How much frustration a ferromagnet on a partly bond-decorated prismatic pentagonal lattice survives, J = (−1, −1, J₃)

Spins 1/2 sit on the infinite prismatic pentagonal lattice with an extra site on each bond of one kind. Its 2D cell has five sites (A, B1, B2, C1, C2), and C2(1,0) is C2 shifted by (1,0) cells. Each cell's seven bonds form three symmetry classes:
class 1, J₁ = −1: B1–C1, B1–C2, B2–C1, B2–C2(1,0) (making chains)
class 2, J₂ = −1: A–B1, A–B2(0,−1) (original bonds, making three-site paths)
class 3, J₃ > 0: A–A(1,0) (original bonds, making chains)
H = Σ J Sᵢ·Sⱼ counts each bond once, with ħ = 1. Bound J₃*, the largest J₃ at which the fully polarized state is a ground state.

Bounds are rounded outwards (lower ones down, upper ones up). Gaps come from the printed bounds.

Let p₁, p₂, p₃ average the singlet projector Π = 1/4 − S·S by class. A cell's energy exceeds the polarized state's by 4p₁ + 2p₂ − J₃p₃. Three spins obey aΠ₁₂ + bΠ₂₃ ≥ Π₁₃/(1/a + 1/b) for a, b > 0, like conductances in series. The path A–B2(0,−1)–C2(1,−1)–B1(1,−1)–C1(1,−1)–B2(1,−1)–A(1,0) spans a class-3 bond. Sharing each ferromagnetic coupling among that path's symmetry copies gives 1 to each of its four class-1 bonds and 1 to each of its two class-2 bonds. So J₃* ≥ 1/(4 × 1 + 2 × 1) = 1/6.

To test a magnon, tilt the spins by small angles proportional to u = 2, 1, 1, 1, 0 on A, B1, B2, C1, C2, changing sign with each step along the first axis. A bond's Π is then proportional to (Δu)², and by class Σ(Δu)² is 2 × 1² = 2, 2 × 1² = 2 and 16. So J₃* ≤ (2 + 2)/16 = 1/4 = 0.25.

This optimized state lies below the polarized one for J₃ over its entry, by interval arithmetic.
state | J₃* ≤
one magnon, with Bloch phases (120°, 60°) per cell | 0.223
A search for compact bound states of two, three or four magnons found none that beats one magnon.

Spread the coefficients of 4p₁ + 2p₂ − J₃p₃ over a cluster to make an operator W, perhaps with added terms whose weights cancel over equivalent places. If W ≥ 0, then summing its symmetry copies shows that no state lies below the polarized one, so J₃* ≥ J₃. Here are two of 33 clusters tried with tuned weights, each the best trade-off of bound and simplicity in its size range:
I, B1 with two of its three neighbours and four further sites: B1, C1, C2, B2, B2(−1,0), A(0,1), A(−1,1)
II, B1 with its three neighbours and six further sites: B1, A, C1, C2, B2, B2(−1,0), C1(−1,0), C2(1,0), A(0,1), A(−1,1)
The table has the best J₃ at which a search by Newton's method certified each, to 0.001, with the number of free weights in brackets.
cluster | sites | equal weights | tuned weights | added pair terms | added four-site terms | gap relative to 0.223 | seconds
I | 7 | 0.166 | 0.166 (1) | none free | none free | 26% | 0.1
II | 10 | 0.111 | 0.166 (3) | 0.222 (9) | 0.222 (57) | 0.45% | 0.8

At J₃ = 0.16, number the sites of I from 1 to 7 and share out these weights evenly:
Π, class 1, total 4: 2 over 1–2, 1–3; 2 over 2–4, 3–5
Π, class 2, total 2: 2 over 4–6, 5–7
Π, class 3, total −0.16: −0.16 over 6–7
Interval Cholesky factorization proves W ≥ 0.0042 outside the polarized multiplet, where it vanishes, so J₃* ≥ 0.16. The table's 0.166 comes from a separate certificate at that J₃, with equal weights.

The best lower bound is the table's entry for II with added pair terms, whose certificate isn't printed. So 0.222 ≤ J₃* ≤ 0.223. The two sides are only 0.001 apart.